Raising a lower bound one operator at a time: 7 electrons in 7 orbitals of the radical [CH2]CN=N

The radical C₂H₅N₂ (SMILES [CH2]CN=N, with its heavy atoms numbered from the left). Bond lengths in Å: C2–N3 1.48; N3–N4 1.21; C1–H5 1.07. We keep 7 electrons in 7 localized ROHF/6-31G orbitals of the doublet, and freeze the other 24. Filled in the mean field: 1 = σ(C2–N3), 2 = σ(C1–H5), 3 = π(N3–N4). Half filled: 4 = p(C1). Empty: 5 = π*(N3–N4), 6 = σ*(C2–N3), 7 = σ*(C1–H5).

Let a_p and b_p remove an up and a down electron from orbital p, and E_pq = a_p†a_q + b_p†b_q. Then H = Σ h_pq E_pq + ½ Σ (pq|rs) (E_pq E_rs − δ_qr E_ps) is defined by these rounded integrals, with h_pq = h_qp and (pq|rs) = (qp|rs) = (rs|pq). Any others are set to zero. That can drop small repulsion integrals, apart from their mean field, which we add to h. With that and the rounding, this H is only a model of the active space. Energies are in millihartree.
h11 = −3178, h22 = −2721, h33 = −2464, h44 = −2264, h55 = −2201, h66 = −2126, h77 = −1794, h12 = −4, h13 = −53, h14 = 31, h15 = −9, h16 = 182, h23 = −9, h24 = −41, h27 = −175, h34 = −48, h35 = −301, h45 = 34, h46 = −55, h47 = −3, h56 = 5, h57 = −3, h67 = −4
(11|11) = 727, (11|22) = 243, (11|33) = 419, (11|44) = 287, (11|55) = 461, (11|66) = 646, (11|77) = 241, (22|22) = 693, (22|33) = 195, (22|44) = 468, (22|55) = 200, (22|66) = 247, (22|77) = 643, (33|33) = 520, (33|44) = 218, (33|55) = 538, (33|66) = 388, (33|77) = 191, (44|44) = 537, (44|55) = 229, (44|66) = 292, (44|77) = 460, (55|55) = 582, (55|66) = 428, (55|77) = 197, (66|66) = 634, (66|77) = 247, (77|77) = 647
(13|13) = 22, (14|14) = 16, (15|15) = 26, (16|16) = 164, (24|24) = 41, (27|27) = 157, (34|34) = 9, (35|35) = 174, (36|36) = 11, (45|45) = 13, (46|46) = 15, (47|47) = 26, (56|56) = 18
(11|14) = −60, (11|15) = 9, (11|16) = −56, (11|24) = 13, (11|27) = 31, (11|35) = 132, (11|46) = 46, (11|47) = 9, (22|13) = 14, (22|14) = 30, (22|16) = 15, (22|34) = 24, (22|35) = 15, (22|45) = −39, (22|46) = −37, (22|47) = −8, (33|14) = −34, (33|16) = −95, (33|24) = 14, (33|27) = 12, (33|34) = −30, (33|45) = 33, (33|46) = 32, (44|13) = 15, (44|14) = 36, (44|16) = 14, (44|24) = −11, (44|27) = 104, (44|34) = 29, (44|35) = 25, (44|45) = −44, (44|46) = −39, (55|14) = −40, (55|16) = −115, (55|24) = 13, (55|27) = 15, (55|34) = −30, (55|35) = 22, (55|45) = 33, (55|46) = 38, (66|14) = −45, (66|16) = −11, (66|24) = 8, (66|27) = 35, (66|35) = 114, (66|46) = 37, (77|13) = 13, (77|14) = 30, (77|16) = 17, (77|27) = −12, (77|34) = 24, (77|35) = 15, (77|45) = −39, (77|46) = −36
(13|15) = 23, (13|36) = −13, (13|56) = −17, (14|16) = 26, (14|27) = 10, (14|35) = −18, (14|46) = −13, (15|36) = −15, (15|56) = −20, (16|35) = −53, (16|46) = −25, (24|47) = 27, (27|34) = 8, (27|45) = −14, (27|46) = −13, (34|35) = 21, (34|45) = −8, (35|45) = −20, (35|46) = 15, (36|56) = 13, (45|46) = 8

E₀ is the lowest energy of this finite-basis H for 7 electrons with total spin 1/2. ⟨H⟩ is linear in the moments γ_pq = ⟨E_pq⟩ and Γ(pq|rs) = ⟨E_pq E_rs⟩ − δ_qr γ_ps, the spin-free one- and two-electron reduced density matrices (RDMs). As H is real, we can take the state to be real, with γ_pq = γ_qp and Γ(pq|rs) = Γ(rs|pq) = Γ(qp|sr). Minimizing ⟨H⟩ over all values of the moments that meet a chosen set of necessary conditions is a semidefinite program, and gives a lower bound (the variational 2-RDM method, or bootstrap).

Our operators are the excitations E_pq, the triplet excitations M_pq = √6 b_p†a_q, the singlet pairs S_pq = b_q a_p + b_p a_q, the triplet pairs T_pq = √6 a_q a_p, the hole pairs S† and T†, and c_p = √2 a_p and c†. The square roots only clear fractions. Averaging a state over all directions of its spin leaves γ and Γ unchanged, so we always do so, for trial states too. Then γ and Γ determine the averages of our operators' products. Normal ordering gives
⟨E_pq†E_rs⟩ = δ_pr γ_qs + Γ(qp|rs)
⟨M_pq†M_rs⟩ = 3δ_pr γ_qs − Γ(qp|rs) − 2Γ(qs|rp)
⟨S_pq†S_rs⟩ = Γ(pr|qs) + Γ(ps|qr)
⟨c_p†c_q⟩ = γ_pq
For holes, add 2δ_pq w_rs + 2δ_rs w_pq − δ_ps w_rq − δ_rq w_ps to each Γ(pq|rs), where w = δ − γ.

The N-representability conditions that we impose are:
- Sum rules, two for the number of electrons and one for the total spin: Σ γ_pp = 7, Σ_r Γ(pq|rr) = 6γ_pq and Σ Γ(pq|qp) = −12.
- Box bounds: 0 ≤ γ_pp ≤ 2, 0 ≤ Γ(pp|qq) ≤ 4, and any other γ is within ±1 and Γ within ±2.
- ⟨A†A⟩ ≥ 0 for each single operator A above.
- The square O†O has ⟨O†O⟩ ≥ 0 for every real combination O of the operators in a chosen basis, so that their moment matrix ⟨A†B⟩ is positive semidefinite. It has a block for each type of operator, and the constant 1 counts as type E. Complete blocks give the P (S, T), Q (S†, T†) and G (E, M) conditions.

This H is small enough to diagonalize, so we do that first. To make a trial state, we take the main kets of the exact lowest state, and optimize and round their amplitudes. This trial state, which we don't normalize, gives an upper bound. In its kets, pq creates the singlet pair a_p†b_q† + a_q†b_p†, pp creates a_p†b_p†, and a lone p creates a_p†.
ψ = 100|11 22 33 4⟩ − 21|11 22 55 4⟩ − 9|11 33 77 4⟩ − 8|22 33 66 4⟩ + 4|11 22 44 5⟩ − 3|11 22 55 3⟩ + 3|11 33 47 2⟩ − 2|11 22 45 3⟩ + 2|11 55 77 4⟩ − 2|13 22 56 4⟩ + 2|22 33 44 6⟩ − 2|22 33 66 1⟩ + 2|22 55 66 4⟩ − |11 22 35 6⟩ + |11 27 33 4⟩ + |11 27 33 5⟩ + |11 27 33 6⟩ + |16 22 35 4⟩ − |22 33 46 1⟩ − |22 33 55 4⟩ − |22 35 44 1⟩ + |33 66 77 4⟩
Its energy is U ≈ −11859.642, and its correlation energy, counted from its first ket, is 74. The orbitals hold 1.98, 1.98, 1.91, 1.00, 0.09, 0.02 and 0.02 electrons. By the gap we mean U minus the lower bound, and by a gain or loss a rise or fall of the lower bound. We also solve with complete blocks beforehand, and use that bound and E₀ to judge our progress and decide when to stop.

We start with the operators that come nearest to annihilating ψ, those whose ⟨A†A⟩ in ψ is under 0.2 times its average over all states with this number and spin:
Block E: all but the constant, E11, E22, E33, E41, E42, E43, E44, E51, E52, E53, E54, E61, E62, E63, E64, E71, E72, E73 and E74
Block M: all but M41, M42, M43, M44, M51, M52, M53, M54, M61, M62, M63, M64, M71, M72, M73 and M74
Block S: all but S11, S12, S13, S14, S22, S23, S24, S33 and S34
Block S†: all but S45†, S46†, S47†, S55†, S56†, S57†, S66†, S67† and S77†
Block T: all but T12, T13, T14, T15, T23, T24, T25 and T34
Block T†: all but T36†, T37†, T45†, T46†, T47†, T56†, T57† and T67†
Block c: c5, c6, c7
Block c†: c1†, c2†, c3†
The bound is then −14695.

At each step we look for single operators or small groups that would rule out the current minimizer, and shortlist them, mainly by cheap estimates that use ψ. We try each candidate by solving again, and keep the one that raises the bound most per operator. Those that we show or work through are picked afterwards: the winner, and a sample that favours large gains and violations. Choices are made before rounding, and ties or very near ties are broken arbitrarily. Gains, losses and computed bounds follow from the rounded gaps, so a very small gain or loss shows as zero. Moments, matrix entries, weights and other diagnostics are each rounded from unrounded values, so they can disagree in the last digits, or show as zero when small. Numbers are computed in floating point unless they are called proved. Proved bounds are rounded outwards, and the windows between them come from the printed numbers, as do percentages. By the minimizer we mean the optimal moments, taken near their analytic centre if they aren't unique.

The dual solution is a certificate: it writes ⟨H⟩ as the bound plus nonnegative terms, such as weighted squares. A term's slack is its value in ψ, so the slacks add up to the gap and show where the bound, or ψ, falls short. In a tight certificate, an operator's square can therefore have a large weight only if the operator nearly annihilates ψ. A certificate's split into squares isn't unique, so squares that we quote in different places can come from different splits.

Step 1. The gap is 2835. We try 31 candidates.
Terms with most slack, taking at most one from each block: 164(2 + Γ(16|16)) has 302; 157(2 + Γ(27|27)) has 286.
The off-diagonal moments that lower the minimizer's energy most, relative to ψ, are γ35 = 0.92 (0.02 in ψ; coefficient −602 in ⟨H⟩, counting every term with this moment), Γ(27|44) = −2 (−0.01 in ψ; coefficient 208 in ⟨H⟩), Γ(16|33) = 2 (0.02 in ψ; coefficient −190 in ⟨H⟩) and Γ(16|16) = −2 (−0.16 in ψ; coefficient 164 in ⟨H⟩).
As a check, we then solve for each operator not yet in block E, with these gains: the constant → 34; E11 → 104; E22 → 119; E33 → 151; E41 → 270; E42 → 28; E43 → 139; E44 → 312; E51 → 79; E52 → 7; E53 → 732; E54 → 139; E61 → 673; E62 → 0; E63 → 93; E64 → 233; E71 → 1; E72 → 420; E73 → 17; E74 → 63.
And for each not yet in block M: M41 → 146; M42 → 97; M43 → 133; M44 → 192; M51 → 224; M52 → 27; M53 → 443; M54 → 136; M61 → 450; M62 → 6; M63 → 209; M64 → 126; M71 → 13; M72 → 164; M73 → 32; M74 → 132.
And for each not yet in block S: S11 → 433; S12 → 0; S13 → 124; S14 → 82; S22 → 295; S23 → 1; S24 → 210; S33 → 434; S34 → 114.
The best of these is also the best of our candidates. We keep E53, which moves an electron from π(N3–N4) to π*(N3–N4).

Step 2. The gap is 2103. We try 30 candidates, and show 8.
Slack in each block or other part of the certificate, leaving out any that rounds to zero: box bounds 1561, single operators 289, E 201, M 25, S 4, S† 12, T 5, T† 6.
(a) The minimizer has Γ(14|16) = −2 (−0.02 in ψ; coefficient 52 in ⟨H⟩) and Γ(16|46) = 2 (0.02 in ψ; coefficient −50 in ⟨H⟩). For A = M61, B = M14 and C = M46,
⟨A†A⟩ = 3γ11 − 2Γ(11|66) − Γ(16|61) = 3.71
⟨A†B⟩ = −3Γ(14|16) = 6, ⟨B†B⟩ = 3γ44 − 2Γ(11|44) − Γ(14|41) = 0.24
⟨A†C⟩ = −3Γ(16|46) = −6, ⟨B†C⟩ = −3Γ(14|64) = −0.10, ⟨C†C⟩ = 3γ66 − 2Γ(44|66) − Γ(46|64) = 0.12
So O = A − 0.9B + 0.9C has ⟨O†O⟩ = −17, against 5.8 in ψ.
Adding M61 would constrain Γ(16|16), Γ(14|16), Γ(16|46), Γ(15|36) and Γ(16|33), whose box-bound terms have slack 302 + 103 + 99 + 59 + 22 = 585. It gains 422.
(b) The minimizer has Γ(16|16) = −2 (−0.16 in ψ; coefficient 164 in ⟨H⟩), Γ(16|46) = 2 (0.02 in ψ; coefficient −50 in ⟨H⟩), γ11 = 1.25, γ66 = 0.75, Γ(16|61) = 0.00, Γ(16|64) = 0.00 and Γ(46|64) = 0.13. For O = E61 + 0.8 E16 − 0.7 E46,
⟨O†O⟩ = [γ11 + Γ(16|61)] + 0.64[γ66 + Γ(16|61)] + 0.49[γ66 + Γ(46|64)] + 1.6Γ(16|16) − 1.4Γ(16|46) − 1.12Γ(16|64) = 1.25 + 0.48 + 0.43 − 3.20 − 2.80 + 0.00 = −3.84, against 1.7 in ψ.
Adding E61 would constrain Γ(16|16), Γ(14|16) and Γ(16|46), whose box-bound terms have slack 302 + 103 + 99 = 504. It gains 484.
Gains from other candidates: E33 → 160; E72 → 415; M44 → 186; S11 → 407; S24 → 200; S55† → 110.
We keep E61, which moves an electron from σ(C2–N3) to σ*(C2–N3).

Step 3. The gap is 1619. We try 29 candidates, and show 11.
Terms with most slack: 157(2 + Γ(27|27)) has 286; the square of E53 + 0.78 E35 − 0.68 E16 − 0.53 E61 + … with weight 94 has 155.
(a) The minimizer has Γ(27|44) = −2 (−0.01 in ψ; coefficient 208 in ⟨H⟩), Γ(44|55) = 1.85 (0.09 in ψ), Γ(27|55) = 0.85 (0.00 in ψ; coefficient 30 in ⟨H⟩), γ44 = 1.00, γ55 = 1.14, γ77 = 1.01, Γ(27|72) = 0.04, Γ(44|44) = 0.34 and Γ(55|55) = 0.28. For O = E44 + 0.9 E27 − 0.8 E55,
⟨O†O⟩ = [γ44 + Γ(44|44)] + 0.81[γ77 + Γ(27|72)] + 0.64[γ55 + Γ(55|55)] + 1.8Γ(27|44) − 1.6Γ(44|55) − 1.44Γ(27|55) = 1.34 + 0.85 + 0.91 − 3.60 − 2.96 − 1.22 = −4.68, against 1.0 in ψ.
Adding E44 would constrain Γ(27|44), whose box-bound term has slack 60. It gains 264.
(b) The minimizer has Γ(24|47) = −2 (−0.04 in ψ; coefficient 54 in ⟨H⟩) and Γ(22|77) = 0.04. For O = M44 − 0.9 M27,
⟨O†O⟩ = [3γ44 − 3Γ(44|44)] + 0.81[3γ77 − 2Γ(22|77) − Γ(27|72)] + 1.8[2Γ(24|47) + Γ(27|44)] = 1.98 + 2.36 − 10.80 = −6.46, against 2.9 in ψ.
Adding M44 would constrain Γ(24|47), Γ(27|44), Γ(14|46) and Γ(34|45), whose box-bound terms have slack 106 + 60 + 52 + 32 = 250. It gains 190.
(c) The minimizer has Γ(27|34) = −2 (0.00 in ψ; coefficient 16 in ⟨H⟩), Γ(27|45) = 2 (0.02 in ψ; coefficient −28 in ⟨H⟩), γ22 = 0.99 (1.98 in ψ), Γ(34|43) = −0.64, Γ(34|54) = 0.04 and Γ(45|54) = −0.69. For O = E72 + 0.8 E34 − 0.8 E45,
⟨O†O⟩ = [γ22 + Γ(27|72)] + 0.64[γ44 + Γ(34|43)] + 0.64[γ55 + Γ(45|54)] + 1.6Γ(27|34) − 1.6Γ(27|45) − 1.28Γ(34|54) = 1.03 + 0.23 + 0.29 − 3.20 − 3.20 − 0.05 = −4.90, against 2.0 in ψ.
Adding E72 would constrain Γ(27|27), Γ(27|45), Γ(27|46), Γ(14|27) and Γ(27|34), whose box-bound terms have slack 286 + 55 + 52 + 40 + 32 = 465. It gains 421.
Gains from other candidates: E54 → 83; M42 → 69; M51 → 64; M61 → 33; M74 → 108; S22 → 292; S47† → 195; S77† → 302.
We keep E72, which moves an electron from σ(C1–H5) to σ*(C1–H5). The new certificate has E72 in the square of E72 + 0.93 E27 − 0.46 E55 − 0.28 E66 + …, with weight 84, and its cross terms with E72 supply all of the coefficient 157 of Γ(27|27) in ⟨H⟩.

Step 4. The gap is 1198. We try 29 candidates, and show 11.
Terms with most slack: the square of E53 + 0.79 E35 − 0.68 E16 − 0.54 E61 + … with weight 93 has 157; 54(2 + Γ(24|47)) has 106.
(a) The minimizer has Γ(16|44) = −1.84 (0.01 in ψ; coefficient 28 in ⟨H⟩), γ11 = 1.35, γ44 = 1.01, γ66 = 0.66, Γ(16|16) = −0.68, Γ(16|61) = −0.02 and Γ(44|44) = 0.37. For O = E16 + E44 + 0.8 E61,
⟨O†O⟩ = [γ66 + Γ(16|61)] + [γ44 + Γ(44|44)] + 0.64[γ11 + Γ(16|61)] + 3.6Γ(16|44) + 1.6Γ(16|16) = 0.64 + 1.38 + 0.85 − 6.62 − 1.09 = −4.84, against 2.1 in ψ.
Adding E44 gains 210.
(b) The minimizer has Γ(24|47) = −2 (−0.04 in ψ; coefficient 54 in ⟨H⟩) and Γ(27|44) = −1.13 (−0.01 in ψ; coefficient 208 in ⟨H⟩). For A = S24† and B = S47†,
⟨A†A⟩ = 2 − γ22 − γ44 + Γ(22|44) + Γ(24|42) = 0.03
⟨A†B⟩ = −γ27 + Γ(24|47) + Γ(27|44) = −3.46, ⟨B†B⟩ = 2 − γ44 − γ77 + Γ(44|77) + Γ(47|74) = 0
So O = A + B has ⟨O†O⟩ = −6.9, against 0.92 in ψ.
Adding S47† gains 178.
(c) The minimizer has Γ(24|47) = −2 (−0.04 in ψ; coefficient 54 in ⟨H⟩) and Γ(34|45) = 2 (0.03 in ψ; coefficient −16 in ⟨H⟩). For A = M44, B = M27 and C = M35,
⟨A†A⟩ = 3γ44 − 3Γ(44|44) = 1.93
⟨A†B⟩ = −2Γ(24|47) − Γ(27|44) = 5.13, ⟨B†B⟩ = 3γ77 − 2Γ(22|77) − Γ(27|72) = 2.83
⟨A†C⟩ = −2Γ(34|45) − Γ(35|44) = −3.98, ⟨B†C⟩ = −2Γ(23|57) − Γ(27|53) = 0.66, ⟨C†C⟩ = 3γ55 − 2Γ(33|55) − Γ(35|53) = 3.36
So O = A − 0.8B + 0.6C has ⟨O†O⟩ = −8.7, against 2.9 in ψ.
Adding M44 gains 151.
Gains from other candidates: E11, E22 and E43 → 414; E33 → 155; M43 → 30; S24 → 158; S55† → 165; S77† → 78; T36† → 92; c2, c3 and c4 → 6.
We keep E44, which counts the electrons in p(C1). The new certificate has E44 in the square of E55 − 0.92 E77 − 0.73 E44 − 0.47 E27 − 0.36 E72 + …, with weight 66, and its cross terms with E44 supply 80 of the coefficient 208 of Γ(27|44) in ⟨H⟩.

Step 5. The gap is 988. We try 29 candidates, and show 12.
(a) The minimizer has γ46 = −0.83 (0.00 in ψ; coefficient −110 in ⟨H⟩), γ14 = 0.85 (0.00 in ψ; coefficient 62 in ⟨H⟩), γ16 = 0.44 (0.01 in ψ; coefficient 364 in ⟨H⟩), γ11 = 1.44, γ13 = 0.00, γ33 = 0.98, γ34 = 0.57, γ36 = −0.04, γ44 = 1.04 and γ66 = 0.55. For O = c4 + c6 − 0.6 c1 − 0.3 c3,
⟨O†O⟩ = γ44 + γ66 + 0.36γ11 + 0.09γ33 + 2γ46 − 1.2γ14 − 0.6γ34 − 1.2γ16 − 0.6γ36 + 0.36γ13 = 2.20 (diagonal) − 3.53 (cross terms) = −1.33, against 1.9 in ψ.
Adding c1, c3 and c4 gains 39, and separately they gain 0, 0 and 11.
(b) The minimizer has Γ(16|33) = 2 (0.02 in ψ; coefficient −190 in ⟨H⟩), Γ(33|33) = 0 (1.90 in ψ), Γ(16|16) = −0.85 and Γ(16|61) = 0.04. For O = E33 − 0.9 E16 − 0.7 E61,
⟨O†O⟩ = [γ33 + Γ(33|33)] + 0.81[γ66 + Γ(16|61)] + 0.49[γ11 + Γ(16|61)] − 3.2Γ(16|33) + 1.26Γ(16|16) = 0.98 + 0.48 + 0.73 − 6.40 − 1.07 = −5.28, against 4.5 in ψ.
Adding E33 would constrain Γ(33|46), Γ(16|33), Γ(33|45) and Γ(14|33), whose box-bound terms have slack 34 + 34 + 24 + 22 = 114. It gains 461.
Gains from other candidates: E41 → 87; M44 → 228; M51 → 76; M53 → 62; M63 → 70; S47† → 161; S55† → 187; S66† → 98; T13 → 104; c4† and c5† → 19.
We keep E33, which counts the electrons in π(N3–N4). The sum E33 + E55 counts the electrons in π(N3–N4) and π*(N3–N4) together, and that number fluctuates much less than its parts: its variance is 0.0029 in ψ, against 0.17 for E33 alone. The new certificate has E33 in the square of E44 − E55 + E77 − 0.58 E33 + …, with weight 75.

Step 6. The gap is 527. We try 25 candidates, and show 10.
Slack by part: box bounds 322, E 167, M 9, S 3, S† 19, T 2, T† 5.
Terms with most slack: 54(2 + Γ(24|47)) has 106; the square of E27 + 0.61 E72 + 0.39 E44 − 0.23 E55 + … with weight 126 has 68.
(a) The minimizer has Γ(24|47) = −2 (−0.04 in ψ; coefficient 54 in ⟨H⟩). For A = S24† and B = S47†,
⟨A†A⟩ = 2 − γ22 − γ44 + Γ(22|44) + Γ(24|42) = 0.02
⟨A†B⟩ = −γ27 + Γ(24|47) + Γ(27|44) = −2.01, ⟨B†B⟩ = 2 − γ44 − γ77 + Γ(44|77) + Γ(47|74) = 0.61
So O = A + 0.9B has ⟨O†O⟩ = −3.1, against 0.74 in ψ.
Adding S47† would constrain Γ(24|47), whose box-bound term has slack 106. It gains 102.
(b) The minimizer has Γ(15|15) = −2 (−0.02 in ψ; coefficient 26 in ⟨H⟩), γ11 = 1.80, γ55 = 0.47, Γ(11|11) = 1.61 and Γ(55|55) = 0.15. For O = S11† + 0.7 S55†,
⟨O†O⟩ = [4 − 4γ11 + 2Γ(11|11)] + 0.49[4 − 4γ55 + 2Γ(55|55)] + 2.8Γ(15|15) = 0.02 + 1.19 − 5.60 = −4.39, against 1.8 in ψ.
Adding S55† would constrain Γ(15|15), whose box-bound term has slack 52. It gains 92.
(c) The minimizer has Γ(14|46) = 2 (0.01 in ψ; coefficient −26 in ⟨H⟩) and Γ(34|45) = 2 (0.03 in ψ; coefficient −16 in ⟨H⟩). For A = M44, B = M16 and C = M35,
⟨A†A⟩ = 3γ44 − 3Γ(44|44) = 2.22
⟨A†B⟩ = −2Γ(14|46) − Γ(16|44) = −4.01, ⟨B†B⟩ = 3γ66 − 2Γ(11|66) − Γ(16|61) = 0.55
⟨A†C⟩ = −2Γ(34|45) − Γ(35|44) = −4.07, ⟨B†C⟩ = −2Γ(13|56) − Γ(16|53) = −0.06, ⟨C†C⟩ = 3γ55 − 2Γ(33|55) − Γ(35|53) = 1.35
So O = A + 0.9B + 0.7C has ⟨O†O⟩ = −10, against 3.0 in ψ.
Adding M44 would constrain Γ(24|47), Γ(14|46) and Γ(34|45), whose box-bound terms have slack 106 + 52 + 32 = 190. It gains 145.
Gains from other candidates: E41 → 51; E51 → 95; E64 → 54; M63 → 38; S11 → 62; S14 → 46; S24 → 91.
We keep M44, which flips the spin in p(C1). The new certificate has M44 in the square of M27 − 0.97 M44 − 0.48 M16 − 0.34 M55 + …, with weight 14, and its cross terms with M44 supply all of the coefficient 54 of Γ(24|47) in ⟨H⟩.

Step 7. The gap is 382. We try 25 candidates, and show 12.
Slack by part: box bounds 133, E 175, M 48, S 4, S† 16, T 1, T† 5.
(a) The minimizer has Γ(16|22) = −0.77 (0.02 in ψ; coefficient 30 in ⟨H⟩), Γ(22|22) = 1.06 (1.98 in ψ), Γ(33|33) = 1.17 (1.90 in ψ), γ22 = 1.53, γ33 = 1.58, γ66 = 0.22, Γ(16|33) = −0.05, Γ(16|61) = −0.01 and Γ(22|33) = 3.05. For O = E22 − 0.9 E33 + 0.8 E16,
⟨O†O⟩ = [γ22 + Γ(22|22)] + 0.81[γ33 + Γ(33|33)] + 0.64[γ66 + Γ(16|61)] − 1.8Γ(22|33) + 1.6Γ(16|22) − 1.44Γ(16|33) = 2.59 + 2.23 + 0.13 − 5.49 − 1.23 + 0.07 = −1.70, against 0.26 in ψ.
Adding E22 gains 131.
(b) The minimizer has Γ(15|15) = −2 (−0.02 in ψ; coefficient 26 in ⟨H⟩), γ11 = 1.78, γ55 = 0.47, Γ(11|55) = 0.56 and Γ(15|51) = −0.21. For O = M15 − 0.7 M51,
⟨O†O⟩ = [3γ55 − 2Γ(11|55) − Γ(15|51)] + 0.49[3γ11 − 2Γ(11|55) − Γ(15|51)] + 4.2Γ(15|15) = 0.50 + 2.17 − 8.40 = −5.73, against 2.7 in ψ.
Adding M51 gains 79.
Gains from other candidates: the constant → 63; E51 → 95; M53 → 54; M61 → 49; M63 → 37; S11 → 73; S13 → 52; S55† → 89; S77† → 81; T36† → 7.
We keep E22, which counts the electrons in σ(C1–H5). The sum E22 + E77 counts the electrons in σ(C1–H5) and σ*(C1–H5) together, and that number fluctuates much less than its parts: its variance is 0 in ψ, against 0.034 for E22 alone. The new certificate has E22 in the square of E77 − 0.94 E55 − 0.9 E33 + 0.72 E22 − 0.39 E45 + …, with weight 119, and its cross terms with E22 supply −67 of the coefficient −78 of Γ(22|45) in ⟨H⟩.

In tables, O combines the new operators, and perhaps some already in the basis, so that its square has a negative average at the minimizer.

Step 8. The gap is 251.0. We try 25 candidates, and show 7.
Slack by part: box bounds 133, E 72, M 29, S 4, S† 9, T 1, T† 3.
Terms with most slack: 30(2 − Γ(15|36)) has 59; 26(2 + Γ(15|15)) has 52.
Off the diagonal, the energy is lowered most by Γ(11|35) = −0.23 (0.03 in ψ; coefficient 264 in ⟨H⟩), Γ(15|36) = 2 (0.02 in ψ; coefficient −30 in ⟨H⟩), Γ(16|16) = −0.52 (−0.16 in ψ; coefficient 164 in ⟨H⟩) and Γ(15|15) = −2 (−0.02 in ψ; coefficient 26 in ⟨H⟩).
add | O | ⟨O†O⟩ | in ψ | gain
E51 | E36 − 0.7 E51 | −1.9 | 0.90 | 94.4
E54 | E27 + 0.6 E35 − 0.5 E54 | −0.20 | 0.25 | 6.0
M51 | M15 − 0.7 M51 | −5.4 | 2.7 | 78.8
M63 | M36 − 0.7 M63 | −5.9 | 2.8 | 36.7
S11 | S55 + 0.7 S11 | −3.9 | 2.1 | 67.1
S13 | S56 − 0.7 S13 | −2.0 | 0.80 | 49.5
S55† | S11† + 0.7 S55† | −3.9 | 1.8 | 63.5
We keep E51, which moves an electron from σ(C2–N3) to π*(N3–N4). The new certificate has E51 in the square of E36 − 0.87 E15 − 0.4 E51 + 0.3 E56 + …, with weight 38, and its cross terms with E51 supply all of the coefficient −30 of Γ(15|36) in ⟨H⟩.

If a square averages to −v at the minimizer, forcing it up to zero should raise the bound by about kv²/2, where k is its stiffness. A new operator often gains more than that, since it allows other squares too. One extra solve gives the stiffness of every square: 1/k = gᵀ(∇²Φ)⁻¹g, where g is the gradient of that average with respect to the independent moments, and Φ = −μ Σ log det is the interior-point solver's barrier, summed over the blocks and scalar inequalities, at the central path's point with μ = gap/200. These estimates can be a poor guide, so we leave them out at steps where box bounds account for much of the gap.

Step 9. The gap is 156.6. We try 27 candidates, and show 8.
(a) The minimizer has Γ(27|45) = 0.35 (0.02 in ψ; coefficient −28 in ⟨H⟩), Γ(35|45) = 0.36 (0.03 in ψ; coefficient −40 in ⟨H⟩), γ44 = 1.00, γ55 = 0.17, γ77 = 0.08, Γ(27|53) = 0.00, Γ(27|72) = 0.01, Γ(35|53) = 0.02 and Γ(45|54) = 0.01. For O = E27 + 0.7 E35 − 0.5 E54,
⟨O†O⟩ = [γ77 + Γ(27|72)] + 0.49[γ55 + Γ(35|53)] + 0.25[γ44 + Γ(45|54)] + 1.4Γ(27|53) − Γ(27|45) − 0.7Γ(35|45) = 0.090 + 0.093 + 0.253 + 0.000 − 0.350 − 0.252 = −0.166, against 0.26 in ψ.
Adding E54 would give the enlarged matrix the lowest eigenvalue −0.20, whose eigenvector's square has stiffness 110, which suggests a gain of 2.2. It gains 6.6.
(b) The minimizer has Γ(36|36) = −2 (0.00 in ψ; coefficient 11 in ⟨H⟩), γ33 = 1.84, γ66 = 0.18, Γ(33|66) = 0.28 and Γ(36|63) = −0.04. For O = M36 − 0.7 M63,
⟨O†O⟩ = [3γ66 − 2Γ(33|66) − Γ(36|63)] + 0.49[3γ33 − 2Γ(33|66) − Γ(36|63)] + 4.2Γ(36|36) = 0.02 + 2.45 − 8.40 = −5.93, against 2.8 in ψ.
Adding M63 would give eigenvalue −4.0 and stiffness 12, so we expect 96. It gains 21.3.
(c) The minimizer has Γ(33|33) = 1.72 and Γ(66|66) = 0.00. For O = S66 + 0.7 S33,
⟨O†O⟩ = 2Γ(66|66) + 0.98Γ(33|33) + 2.8Γ(36|36) = 0.00 + 1.69 − 5.60 = −3.91, against 1.9 in ψ.
Adding S33 would give eigenvalue −2.8 and stiffness 39, so we expect 153. It gains 30.1.
Gains from other candidates: the constant → 57.1; E11 → 57.1; E41 → 8.2; S66† → 50.1; T14 → 1.0.
We keep the constant.

Step 10. The gap is 99.5. We try 24 candidates, and show 9.
Terms with most slack: 11(2 + Γ(36|36)) has 22; the square of E16 − 0.86 E35 + 0.63 E33 − 2.71 + … with weight 180 has 16.
(a) The minimizer has Γ(36|36) = −2 (0.00 in ψ; coefficient 11 in ⟨H⟩), Γ(33|33) = 1.76 and Γ(66|66) = 0.00. For O = S66 + 0.7 S33,
⟨O†O⟩ = 2Γ(66|66) + 0.98Γ(33|33) + 2.8Γ(36|36) = 0.00 + 1.72 − 5.60 = −3.88, against 1.9 in ψ.
Adding S33 would give eigenvalue −2.8 and stiffness 56, so we expect 220, except that a gain can't exceed the gap. It gains 32.6.
(b) The minimizer has γ33 = 1.87, γ66 = 0.04, Γ(33|66) = 0.04 and Γ(36|63) = 0.02. For O = M36 − 0.6 M63,
⟨O†O⟩ = [3γ66 − 2Γ(33|66) − Γ(36|63)] + 0.36[3γ33 − 2Γ(33|66) − Γ(36|63)] + 3.6Γ(36|36) = 0.02 + 1.98 − 7.20 = −5.20, against 2.1 in ψ.
Adding M63 would give eigenvalue −3.8 and stiffness 28, so we expect 202, except that a gain can't exceed the gap. It gains 21.4.
Gains from other candidates: E63 → 23.5; M61 → 16.1; S22 → 2.5; S24 → 0.9; S34 → 1.0; S45† → 1.2; S66† → 28.3.
We keep S33, which takes a singlet pair from π(N3–N4). To see why S55 and S33 go together, note that S55|11 22 55 4⟩ = S33|11 22 33 4⟩. These kets have amplitudes −21 and 100 in ψ, so they cancel in S55 + 0.21 S33. Its square averages to 0.0043 in ψ, against 0.17 for S55 alone. The new certificate has S33 in the square of S55 + 0.26 S33 + 0.22 S66 + 0.21 S45 + …, with weight 50, and its cross terms with S33 supply all of the coefficient 11 of Γ(36|36) in ⟨H⟩.

Step 11. The gap is 66.9. We try 27 candidates, and show 12.
(a) The minimizer has Γ(16|16) = −0.36 (−0.16 in ψ; coefficient 164 in ⟨H⟩), Γ(11|66) = 0.04 (0.00 in ψ), γ11 = 1.96, γ66 = 0.041 and Γ(16|61) = 0.03. For O = M16 − 0.2 M61,
⟨O†O⟩ = [3γ66 − 2Γ(11|66) − Γ(16|61)] + 0.04[3γ11 − 2Γ(11|66) − Γ(16|61)] + 1.2Γ(16|16) = 0.013 + 0.231 − 0.432 = −0.188, against 0.090 in ψ.
Adding M61 would give eigenvalue −0.29 and stiffness 76, so we expect 3.2. It gains 14.3.
(b) The minimizer has Γ(35|45) = 0.28 (0.03 in ψ; coefficient −40 in ⟨H⟩). For A = M35, B = M54 and C = M53,
⟨A†A⟩ = 3γ55 − 2Γ(33|55) − Γ(35|53) = 0.33
⟨A†B⟩ = −3Γ(35|45) = −0.83, ⟨B†B⟩ = 3γ44 − 2Γ(44|55) − Γ(45|54) = 2.74
⟨A†C⟩ = −3Γ(35|35) = 1.32, ⟨B†C⟩ = 3γ34 − 2Γ(34|55) − Γ(35|54) = 0.10, ⟨C†C⟩ = 3γ33 − 2Γ(33|55) − Γ(35|53) = 5.56
So O = A + 0.3B − 0.2C has ⟨O†O⟩ = −0.24, against 0.22 in ψ.
Adding M53 and M54 would give eigenvalue −0.57 and stiffness 1.8, so we expect 0.3. They gain 11.3, and separately they gain 10.2 and 1.8.
(c) The minimizer has Γ(15|36) = 0.29 (0.02 in ψ; coefficient −30 in ⟨H⟩). For A = M16, B = M35 and C = M53,
⟨A†A⟩ = 3γ66 − 2Γ(11|66) − Γ(16|61) = 0.01
⟨A†B⟩ = −2Γ(13|56) − Γ(16|53) = 0.03, ⟨B†B⟩ = 3γ55 − 2Γ(33|55) − Γ(35|53) = 0.33
⟨A†C⟩ = −2Γ(15|36) − Γ(16|35) = −0.67, ⟨B†C⟩ = −3Γ(35|35) = 1.32, ⟨C†C⟩ = 3γ33 − 2Γ(33|55) − Γ(35|53) = 5.56
So O = A − 0.8B + 0.3C has ⟨O†O⟩ = −0.36, against 0.13 in ψ.
Adding M53 would give eigenvalue −0.37 and stiffness 22, so we expect 1.5. It gains 10.2.
Gains from other candidates: E54 → 11.2; E63 → 2.0; E64 → 2.7; E74 → 1.1; M54 → 1.8; S11 → 10.3; S34 → 6.8; S56† → 1.6; S66† → 8.2.
We keep M61, which moves an electron from σ(C2–N3) to σ*(C2–N3) and flips its spin. Note that M16|22 33 66 4⟩ = −M61|11 22 33 4⟩. These kets have amplitudes −8 and 100 in ψ, so they cancel in M16 − 0.08 M61. Its square averages to 0.0051 in ψ, against 0.044 for M16 alone. The new certificate has M61 in the square of M16 − 0.35 M66 + 0.33 M14 − 0.13 M61 + …, with weight 93, and its cross terms with M61 supply 74 of the coefficient 164 of Γ(16|16) in ⟨H⟩.

Step 12. The gap is 52.6. We try 27 candidates.
Off the diagonal, the energy is lowered most by Γ(27|27) = −0.31 (−0.18 in ψ; coefficient 157 in ⟨H⟩), Γ(35|45) = 0.28 (0.03 in ψ; coefficient −40 in ⟨H⟩), Γ(16|16) = −0.22 (−0.16 in ψ; coefficient 164 in ⟨H⟩) and Γ(27|45) = 0.34 (0.02 in ψ; coefficient −28 in ⟨H⟩).
As a check, we then solve for each operator not yet in block E, with these gains: E11 → 0.0; E41 → 2.0; E42 → 0.4; E43 → 5.1; E52 → 0.0; E54 → 11.2; E62 → 0.0; E63 → 1.9; E64 → 2.2; E71 → 0.0; E73 → 0.0; E74 → 1.0.
And for each not yet in block M: M41 → 0.5; M42 → 0.0; M43 → 0.5; M51 → 1.2; M52 → 0.0; M53 → 9.9; M54 → 2.3; M62 → 0.0; M63 → 0.4; M64 → 0.4; M71 → 0.0; M72 → 10.2; M73 → 0.0; M74 → 0.0.
And for each not yet in block S: S11 → 1.8; S12 → 0.0; S13 → 1.2; S14 → 0.3; S22 → 3.4; S23 → 0.0; S24 → 0.6; S34 → 6.9.
And for each not yet in block S†: S45† → 2.3; S46† → 0.1; S47† → 0.6; S55† → 3.7; S56† → 1.0; S57† → 0.0; S66† → 0.2; S67† → 0.0; S77† → 3.5.
The best of these is also the best of our candidates. We keep E54, which moves an electron from p(C1) to π*(N3–N4).

Step 13. The gap is 41.4. We try 26 candidates, and show 8.
Slack by part: E 23.3, M 14.1, S 2.2, S† 0.8, T 0.4, T† 0.6.
Terms with most slack: the square of E27 + 0.72 E22 + 0.71 E77 − 2.38 + … with weight 251 has 9; the square of M27 + 0.34 M77 + 0.32 M22 − 0.27 M16 + … with weight 108 has 9.
add | lowest eigenvector of the enlarged matrix | eigenvalue −v | eigenvector's square in ψ | k | kv²/2 | gain
E43 | 0.6 E27 − 0.6 E45 + 0.3 E43 + 0.3 E35 + … | −0.10 | 0.082 | 280 | 1.4 | 3.8
M51 | 0.7 M36 − 0.6 M15 + 0.3 M34 + 0.1 M51 + … | −0.069 | 0.075 | 70 | 0.2 | 0.7
M53 | 0.7 M35 − 0.5 M16 − 0.2 M53 + 0.2 M34 + … | −0.21 | 0.063 | 34 | 0.7 | 4.1
M72 | M27 − 0.2 M46 + 0.2 M34 − 0.2 M72 + … | −0.14 | 0.044 | 4.3 | <0.1 | 10.2
S11 | 0.7 S55 + 0.6 S66 + 0.2 S33 + 0.1 S11 + … | −0.070 | 0.043 | 240 | 0.6 | 1.7
S22 | S77 + 0.1 S22 − 0.1 S36 + 0.1 S44 + … | −0.081 | 0.019 | 27 | 0.1 | 2.9
S55† | 0.8 S33† + 0.5 S11† + 0.2 S55† − 0.2 S34† + … | −0.15 | 0.026 | 14 | 0.2 | 2.5
S56† | 0.9 S13† − 0.2 S34† + 0.2 S22† − 0.2 S56† + … | −0.037 | 0.025 | 10 | <0.1 | 0.7
We keep M72, which moves an electron from σ(C1–H5) to σ*(C1–H5) and flips its spin. Note that M27|11 33 77 4⟩ = −M72|11 22 33 4⟩. These kets have amplitudes −9 and 100 in ψ, so they cancel in M27 − 0.09 M72. Its square averages to 0.0030 in ψ, against 0.051 for M27 alone. The new certificate has M72 in the square of M27 + 0.25 M22 + 0.24 M77 − 0.09 M72 + …, with weight 213, and its cross terms with M72 supply 114 of the coefficient 157 of Γ(27|27) in ⟨H⟩.

Step 14. The gap is 31.2. We try 25 candidates, and show 9.
Off the diagonal, the energy is lowered most by Γ(16|16) = −0.21 (−0.16 in ψ; coefficient 164 in ⟨H⟩), Γ(22|45) = 0.10 (0.02 in ψ; coefficient −78 in ⟨H⟩) and Γ(11|46) = −0.07 (0.00 in ψ; coefficient 92 in ⟨H⟩).
add | eigenvector | −v | in ψ | k | kv²/2 | gain
E43 | 0.6 E27 − 0.6 E45 + 0.3 E43 + 0.3 E35 + … | −0.10 | 0.080 | 260 | 1.3 | 3.7
E63 | 0.6 E15 − 0.5 E36 + 0.5 E14 − 0.2 E63 + … | −0.043 | 0.066 | 98 | 0.1 | 2.0
M51 | 0.6 M36 − 0.6 M15 + 0.3 M34 + 0.1 M51 + … | −0.074 | 0.077 | 120 | 0.3 | 0.7
M53 | 0.7 M35 − 0.5 M16 − 0.2 M53 + 0.2 M34 + … | −0.21 | 0.065 | 68 | 1.5 | 4.1
S11 | 0.7 S55 + 0.6 S66 + 0.2 S33 + 0.1 S11 + … | −0.070 | 0.043 | 76 | 0.2 | 1.8
S13 | 0.9 S56 + 0.3 S45 + 0.2 S46 − 0.2 S13 + … | −0.043 | 0.032 | 90 | 0.1 | 0.9
S55† | 0.8 S33† + 0.5 S11† + 0.2 S55† − 0.2 S34† + … | −0.15 | 0.026 | 7.0 | 0.1 | 2.6
T13 | 0.8 T46 − 0.4 T16 + 0.3 T67 − 0.04 T13 + … | −0.0086 | 0.026 | 640 | <0.1 | 0.1
T24 | 0.9 T67 + 0.2 T47 − 0.1 T27 + 0.1 T24 + … | −0.033 | 0.031 | 250 | 0.1 | 0.2
We keep M53, which moves an electron from π(N3–N4) to π*(N3–N4) and flips its spin. Note that M35|11 22 55 4⟩ = −M53|11 22 33 4⟩. These kets have amplitudes −21 and 100 in ψ, so they cancel in M35 − 0.21 M53. Its square averages to 0.011 in ψ, against 0.26 for M35 alone. The new certificate has M53 in the square of M35 − 0.49 M16 + 0.27 M34 − 0.25 M53 + …, with weight 29, and its cross terms with M53 supply 42 of the coefficient 174 of Γ(35|35) in ⟨H⟩.

Step 15. The gap is 27.11. We try 26 candidates, and show 6.
add | eigenvector | −v | in ψ | k | kv²/2 | gain
E43 | 0.7 E27 − 0.4 E45 + 0.3 E43 + 0.3 E35 + … | −0.11 | 0.083 | 230 | 1.4 | 4.35
E62 | 0.9 E47 + 0.2 E17 + 0.1 E32 + 0.07 E62 + … | −0.0087 | 0.021 | 320 | 0.01 | 0.14
M51 | 0.9 M15 + 0.3 M27 − 0.3 M36 − 0.1 M51 + … | −0.062 | 0.084 | 130 | 0.25 | 0.62
M54 | 0.6 M35 + 0.4 M56 + 0.4 M34 + 0.08 M54 + … | −0.015 | 0.051 | 140 | 0.02 | 0.30
S11 | 0.8 S55 + 0.6 S66 + 0.2 S33 + 0.2 S11 + … | −0.10 | 0.058 | 220 | 1.1 | 2.40
S55† | 0.7 S11† + 0.7 S33† + 0.2 S55† − 0.2 S22† + … | −0.14 | 0.041 | 2.3 | 0.02 | 2.43
We keep E43, which moves an electron from π(N3–N4) to p(C1).

Steps 16 to 21, showing only what we keep:
step | gap | add | O | ⟨O†O⟩ | in ψ | gain
16 | 22.76 | E64 | E27 − 0.2 E64 | −0.038 | 0.049 | 3.79
17 | 18.97 | E41 | E27 + 0.2 E41 + 0.1 E72 | −0.045 | 0.041 | 4.73
18 | 14.24 | S55† | S11† + 0.9 S33† + 0.3 S55† | −0.22 | 0.072 | 1.92
19 | 12.32 | S66† | S11† + 0.8 S33† + 0.2 S55† + 0.1 S66† | −0.060 | 0.0093 | 1.26
20 | 11.06 | S11 | S66 + 0.9 S55 + 0.2 S33 + 0.1 S11 | −0.055 | 0.0058 | 0.52
21 | 10.54 | E74 | E24 + 0.6 E26 + 0.1 E74 | −0.012 | 0.011 | 0.41

With 21 operators added, the bound is −11869.77 and the gap is 10.13. We stop here to keep the program small.

To judge what completing one block would gain, we can add up kv²/2 over the negative eigenvectors that it would have at the last minimizer:
block | lowest eigenvalue | Σ kv²/2 | gain
E | −0.014 | 0.03 | 0.49
M | −0.026 | 0.13 | 0.96
S | −0.024 | 0.02 | 0.60
S† | −0.027 | 0.01 | 0.52
T | −0.0018 | <0.01 | 0.02
T† | −0.0037 | 0.02 | 0.12
Completing every block, which gives all of P, Q and G, would leave a gap of 8.14. Adding the T1 and T2 conditions as well, ⟨O†O + OO†⟩ ≥ 0 for every cubic O, would leave 1.818.

The sum-of-squares certificate for the conditions that we chose, rounded to rational numbers and verified in exact arithmetic, proves E₀ ≥ −11869.78. These are some of its main squares:
weight | operator | slack
554 | E22 + 0.99 E77 + 0.57 E44 − 2.93 + … | 0.3
454 | E16 − 0.18 E55 − 0.15 E33 + 0.25 + … | 0.7
228 | E35 − 0.39 E33 − 0.36 E55 + 0.88 + … | 0.7
185 | M27 + 0.21 M22 + 0.21 M77 − 0.09 M72 + … | 1.1
121 | E33 + 0.99 E55 + 0.25 E44 − 2.25 + … | 0.2
34 | M35 − 0.22 M53 + 0.19 M13 + 0.14 M66 + … | 0.8
The sum E22 + E77 counts the electrons in σ(C1–H5) and σ*(C1–H5) together, and that number fluctuates much less than its parts: its variance is 0 in ψ, against 0.034 for E77 alone.

With the trial state, we have proved −11869.78 ≤ E₀ ≤ −11859.64, a window of 10.14, or 14% of ψ's correlation energy. Our earlier diagonalization gave E₀ ≈ −11860.90, so the lower bound is off by 8.88 and the upper by 1.26.